Temple and Lehmann bounds for the Hellmann pseudopotential in two dimensions, |m| = 1

In the continuum in two dimensions, H = −½∇² + V(r) in atomic units, with V(r) = −1/r + 20e^(−2r)/r. Bound the lowest level E with |m| = 1, using N-term polynomials in r times r^(3/2) e^(−0.25r) or in r² times r^(3/2) e^(−0.03r²) as reduced radial functions. Errors are relative to the binding energy.

Bounds are rounded outwards (lower ones down, upper ones up), and Temple's parameter ρ is rounded down. Errors and the gap come from the printed numbers.

Temple's bound, E ≥ ⟨H⟩ − σ²/(ρ − ⟨H⟩) with σ² = ⟨H²⟩ − ⟨H⟩², follows from (H − E)(H − ρ) ≥ 0. It needs a ρ above ⟨H⟩ and no higher than the rest of this sector's spectrum. Interval arithmetic shows V ≥ −1/r. That Coulomb potential, a constant plus ½[−b/r] with b = 2, adds ½[−b²/(2n + 3)²] to that constant for n nodes. It therefore has its second level at ½[−(2/5)²] ≈ −0.08000, so take ρ = −0.08. For reference, node counting gives −0.138252 < E < −0.138251. The tables give the N-term Ritz upper bound, that state's variance and Temple bound, and Lehmann's lower bound. Brackets give errors from the middle of the node count's interval.

For u = r^(3/2) e^(−0.25r), Hu/u = −0.625/r − 0.03125 + 20e^(−2r)/r. ⟨1/r⟩ = 1/6 ≈ 0.166667 and ⟨e^(−2r)/r⟩ = 1/750 ≈ 0.00133333, so ⟨H⟩ ≈ −0.108750. The square is 0.390625/r² + 0.0390625/r + 0.0009765625 − 25e^(−2r)/r² − 1.25e^(−2r)/r + 400e^(−4r)/r², so ⟨H²⟩ ≈ 0.01628 + 0.00651 + 0.00098 − 0.04167 − 0.00167 + 0.20576 ≈ 0.18619 and σ² ≈ 0.17436. Temple subtracts 0.17436/0.028750 ≈ 6.065.
With u normalized and ru added, the matrices of 1, H and H² are S ≈ [[1, 8], [8, 80]], H ≈ [[−0.10875, −0.843], [−0.843, −6.9488]] and G ≈ [[0.186191, 0.137783], [0.137783, 0.735016]]. From the unrounded entries, Ritz's equation is λ² + 0.135050λ + 0.00281456 ≈ 0. Lehmann's bound, the best Temple bound in the span, is the root below ρ of det(G − ρH − λ(H − ρS)), here λ² − 2.90973λ − 1.05551 ≈ 0.
N | Ritz | its σ² | its Temple bound | Lehmann
1 | −0.1087 (21%) | 0.174 | −6.18 (4370%) | −6.18 (4370%)
2 | −0.10929 (21%) | 0.2319 | −8.03 (5710%) | −0.327 (137%)
3 | −0.11637 (16%) | 0.09611 | −2.76 (1900%) | −0.184 (33%)
4 | −0.125 (9.6%) | 0.0359 | −0.923 (568%) | −0.176 (27%)
6 | −0.1350 (2.4%) | 0.00488 | −0.224 (62%) | −0.176 (27%)
8 | −0.13744 (0.59%) | 0.0183 | −0.457 (231%) | −0.173 (25%)
At N = 8 (50 ms), the Ritz state's innermost 1% of probability carries 99% of σ², and its outermost 1% carries under 1%. The node count's ρ = −0.0589 would take Lehmann's bound to −0.13861 (0.26%).

For u = r^(3/2) e^(−0.03r²), Hu/u = −1/r + 0.12 − 0.0018r² + 20e^(−2r)/r. ⟨1/r⟩ = √6 √π/20 ≈ 0.2170804, ⟨r²⟩ = 100/3 ≈ 33.33333 and ⟨e^(−2r)/r⟩ ≈ 0.001533479, so ⟨H⟩ ≈ −0.126411. The square is 1/r² − 0.24/r + 0.0144 + 0.0036r − 0.000432r² + 0.00000324r⁴ − 40e^(−2r)/r² + 4.8e^(−2r)/r − 0.072r e^(−2r) + 400e^(−4r)/r², so ⟨H²⟩ ≈ 0.0600 − 0.0521 + 0.0144 + 0.0195 − 0.0144 + 0.0054 − 0.0663 + 0.0074 − 0.0003 + 0.1761 ≈ 0.1497 and σ² ≈ 0.1337. Temple subtracts 0.1337/0.04641 ≈ 2.881.
Adding r²u gives S ≈ [[1, 33.3333], [33.3333, 1666.67]], H ≈ [[−0.126411, −4.35341], [−4.35341, −159.051]] and G ≈ [[0.149698, 0.610629], [0.610629, 21.0417]]. From the unrounded entries, Ritz's equation is λ² + 0.143116λ + 0.00207660 ≈ 0. Lehmann's is λ² − 1.87154λ − 0.661327 ≈ 0.
N | Ritz | its σ² | its Temple bound | Lehmann
1 | −0.1264 (8.6%) | 0.1337 | −3.01 (2080%) | −3.01 (2080%)
2 | −0.1267 (8.4%) | 0.114 | −2.57 (1760%) | −0.304 (120%)
3 | −0.1268 (8.3%) | 0.1194 | −2.68 (1840%) | −0.304 (120%)
4 | −0.1279 (7.5%) | 0.0971 | −2.16 (1460%) | −0.221 (60%)
6 | −0.1299 (6.0%) | 0.0721 | −1.58 (1040%) | −0.204 (48%)
8 | −0.1318 (4.7%) | 0.0536 | −1.17 (746%) | −0.196 (42%)
At N = 8 (1.9 s), the Ritz state's innermost 1% of probability carries 95% of σ², and its outermost 1% carries under 1%.

With ρ = −0.08, the tables give at best −0.173 ≤ E ≤ −0.13744, a gap of 26%.